A local average in the hard-core lattice gas on the medial bow-tie lattice

The infinite medial bow-tie lattice has sites A to E in each cell (x,y). The bonds are A–B, A–C, A–D(0,−1), A–E(0,−1), B–C, B–C(−1,0), B–D, C–E, D–E, D–E(−1,0) and their translates, where a bare letter means cell 0. Each site holds n = 0 or 1 particles. The Boltzmann weight has a factor (1 − nᵢnⱼ) for each bond. Bound ⟨nᵢ⟩ on site A, averaged over the lattice's symmetries, in any periodic Gibbs state.

Bounds are rounded outwards (lower ones down, upper ones up), and the gaps between them come from the printed numbers.

Averaging over lattice symmetries keeps a state Gibbs. In a Gibbs state any finite set of free sites has Boltzmann probabilities given its boundary (the Dobrushin–Lanford–Ruelle equations), but the boundary's distribution is unknown. So any quantity's average lies between its least and greatest conditional mean, and terms that average to zero by symmetry may be added to it first. The tables give these conditional means, with one boundary state for each distinct row of means, and in each ⟨X⟩ is the wanted average. Boundary states that break an exclusion, or leave the free sites no allowed state, cannot occur and are left out.

Let site 0 = A be free, with the boundary 1 = B, 2 = C, 3 = D(0,−1), 4 = E(0,−1). Take X = n₀.
boundary | odds 0:1 | X
0000 | 1:1 | 1/2
0001 | 1:0 | 0
X is least at 0001, so ⟨X⟩ ≥ 0. X is greatest at 0000, so ⟨X⟩ ≤ 1/2.

Let sites 0 = A and 1 = B be free, with the boundary 2 = C, 3 = D(0,−1), 4 = E(0,−1), 5 = C(−1,0), 6 = D. Take X = n₀, Y = n₁, V = (n₂ + n₃ + n₄ + n₅ + n₆)/5 and W = n₂. By symmetry ⟨Y⟩ = ⟨V⟩ and ⟨Y⟩ = ⟨W⟩.
boundary | odds 00:01:10 | X | Y | V | W | X + (5/8)(Y − V) − (1/2)(Y − W)
00000 | 1:1:1 | 1/3 | 1/3 | 0 | 0 | 3/8
00001 | 1:0:1 | 1/2 | 0 | 1/5 | 0 | 3/8
00011 | 1:0:1 | 1/2 | 0 | 2/5 | 0 | 0.250
00100 | 1:1:0 | 0 | 1/2 | 1/5 | 0 | −0.063
00101 | 1:0:0 | 0 | 0 | 2/5 | 0 | −0.250
00111 | 1:0:0 | 0 | 0 | 3/5 | 0 | −0.375
10000 | 1:0:0 | 0 | 0 | 1/5 | 1 | 3/8
10001 | 1:0:0 | 0 | 0 | 2/5 | 1 | 0.250
10011 | 1:0:0 | 0 | 0 | 3/5 | 1 | 0.125
10111 | 1:0:0 | 0 | 0 | 4/5 | 1 | 0
X is least at 00100, 00101 and five other rows, so ⟨X⟩ ≥ 0. X + (5/8)(Y − V) − (1/2)(Y − W) is greatest at 00000, 00001 and 10000, so ⟨X⟩ ≤ 3/8.

Let sites 0 = A, 1 = B and 2 = C be free, with the boundary 3 = D(0,−1), 4 = E(0,−1), 5 = C(−1,0), 6 = D, 7 = B(1,0), 8 = E. Take X = n₀, Y = (n₃ + n₄)/2, V = (n₅ + n₇)/2 and W = (n₁ + n₂)/2. By symmetry ⟨Y⟩ = ⟨V⟩ and ⟨W⟩ = ⟨Y⟩.
boundary | odds 000:001:010:100 | X | Y | V | W | X + (1/4)(Y − V) − (1/2)(W − Y) | X + (3/7)(Y − V) − (2/7)(W − Y)
000000 | 1:1:1:1 | 1/4 | 0 | 0 | 1/4 | 1/8 | 0.179
000001 | 1:0:1:1 | 1/3 | 0 | 0 | 1/6 | 0.250 | 2/7
000010 | 1:0:1:1 | 1/3 | 0 | 1/2 | 1/6 | 1/8 | 0.071
000110 | 1:0:0:1 | 1/2 | 0 | 1/2 | 0 | 0.375 | 2/7
001010 | 1:0:0:1 | 1/2 | 0 | 1 | 0 | 0.250 | 0.071
010000 | 1:1:1:0 | 0 | 1/2 | 0 | 1/3 | 0.208 | 0.262
010001 | 1:0:1:0 | 0 | 1/2 | 0 | 1/4 | 0.250 | 2/7
010010 | 1:0:1:0 | 0 | 1/2 | 1/2 | 1/4 | 1/8 | 0.071
010110 | 1:0:0:0 | 0 | 1/2 | 1/2 | 0 | 0.250 | 0.143
011010 | 1:0:0:0 | 0 | 1/2 | 1 | 0 | 1/8 | −0.071
X + (1/4)(Y − V) − (1/2)(W − Y) is least at 000000, 000010 and two other rows, so ⟨X⟩ ≥ 1/8. X + (3/7)(Y − V) − (2/7)(W − Y) is greatest at 000001, 000110 and 010001, so ⟨X⟩ ≤ 2/7.

Let sites 0 = D(0,−1), 1 = A and 2 = B be free, with the boundary 3 = B(0,−1), 4 = E(0,−1), 5 = E(−1,−1), 6 = C, 7 = C(−1,0), 8 = D. Take X = n₁, Y = (n₀ + n₂)/2, V = (n₃ + n₄ + n₅ + n₆ + n₇ + n₈)/6 and W = (n₄ + n₆)/2. By symmetry ⟨Y⟩ = ⟨V⟩ and ⟨Y⟩ = ⟨W⟩.
boundary | odds 000:001:010:100:101 | X | Y | V | W | X − (3/10)(Y − W) | X + (15/22)(Y − V) − (1/2)(Y − W)
000000 | 1:1:1:1:1 | 1/5 | 2/5 | 0 | 0 | 0.080 | 3/11
000001 | 1:0:1:1:0 | 1/3 | 1/6 | 1/6 | 0 | 0.283 | 0.250
000011 | 1:0:1:1:0 | 1/3 | 1/6 | 1/3 | 0 | 0.283 | 0.136
000100 | 1:0:0:1:0 | 0 | 1/4 | 1/6 | 1/2 | 3/40 | 0.182
000101 | 1:0:0:1:0 | 0 | 1/4 | 1/3 | 1/2 | 3/40 | 0.068
000111 | 1:0:0:1:0 | 0 | 1/4 | 1/2 | 1/2 | 3/40 | −0.045
001001 | 1:0:1:0:0 | 1/2 | 0 | 1/3 | 0 | 0.500 | 3/11
001011 | 1:0:1:0:0 | 1/2 | 0 | 1/2 | 0 | 0.500 | 0.159
001100 | 1:0:0:0:0 | 0 | 0 | 1/3 | 1/2 | 0.150 | 0.023
001101 | 1:0:0:0:0 | 0 | 0 | 1/2 | 1/2 | 0.150 | −0.091
001111 | 1:0:0:0:0 | 0 | 0 | 2/3 | 1/2 | 0.150 | −0.205
010100 | 1:0:0:0:0 | 0 | 0 | 1/3 | 1 | 0.300 | 3/11
010101 | 1:0:0:0:0 | 0 | 0 | 1/2 | 1 | 0.300 | 0.159
010111 | 1:0:0:0:0 | 0 | 0 | 2/3 | 1 | 0.300 | 0.045
011111 | 1:0:0:0:0 | 0 | 0 | 5/6 | 1 | 0.300 | −0.068
101011 | 1:0:1:0:0 | 1/2 | 0 | 2/3 | 0 | 0.500 | 0.045
101111 | 1:0:0:0:0 | 0 | 0 | 5/6 | 1/2 | 0.150 | −0.318
111111 | 1:0:0:0:0 | 0 | 0 | 1 | 1 | 0.300 | −0.182
X − (3/10)(Y − W) is least at 000100, 000101 and 000111, so ⟨X⟩ ≥ 3/40. X + (15/22)(Y − V) − (1/2)(Y − W) is greatest at 000000, 001001 and 010100, so ⟨X⟩ ≤ 3/11.

Using every such identity gives a linear program for the boundary states' probabilities. Each row below adds one set of free sites, which replaces any that it contains. Gaps are relative to |⟨nᵢ⟩|, which is 0.179 at the last row's midpoint.
region added | unknowns | ⟨nᵢ⟩ ≥ | ⟨nᵢ⟩ ≤ | gap | time
each single site | 16 | 0.000 | 0.376 | 210% | 0.01 s
A, B | 24 | 0.099 | 0.251 | 85% | <0.01 s
B, C | 38 | 0.124 | 0.251 | 71% | 0.02 s
C(−1,0), B | 53 | 0.134 | 0.240 | 59% | 0.03 s
A, B, C | 34 | 0.151 | 0.237 | 48% | 0.01 s
D(0,−1), A, B | 70 | 0.152 | 0.237 | 47% | 0.03 s
B, C, D, E | 84 | 0.155 | 0.208 | 30% | 0.04 s
B(0,−1), C(0,−1), D(0,−1), E(0,−1), A | 81 | 0.159 | 0.205 | 26% | 0.03 s
A, B, C, D, E, A(0,1) | 75 | 0.159 | 0.205 | 26% | 0.03 s
B, C, D, E, B(1,0), C(1,0), D(1,0) | 204 | 0.165 | 0.193 | 16% | 0.1 s

In row 10, the range is [0.000, 0.376] from one region and its own symmetries alone, [0.153, 0.214] with identities between single sites and [0.164, 0.194] with those between pairs. Using translations as the only lattice symmetry gives [0.165, 0.194]. The largest shifts, in total variation, that each neighbour alone can cause in a site's distribution sum to as much as 4×1/2 = 2.00, so Dobrushin's criterion does not apply. With an added weight w^(nᵢ) for each site, row 10 gives [0.161, 0.183] at w = 4/5, [0.163, 0.187] at w = 7/8, [0.166, 0.198] at w = 8/7 and [0.166, 0.201] at w = 5/4.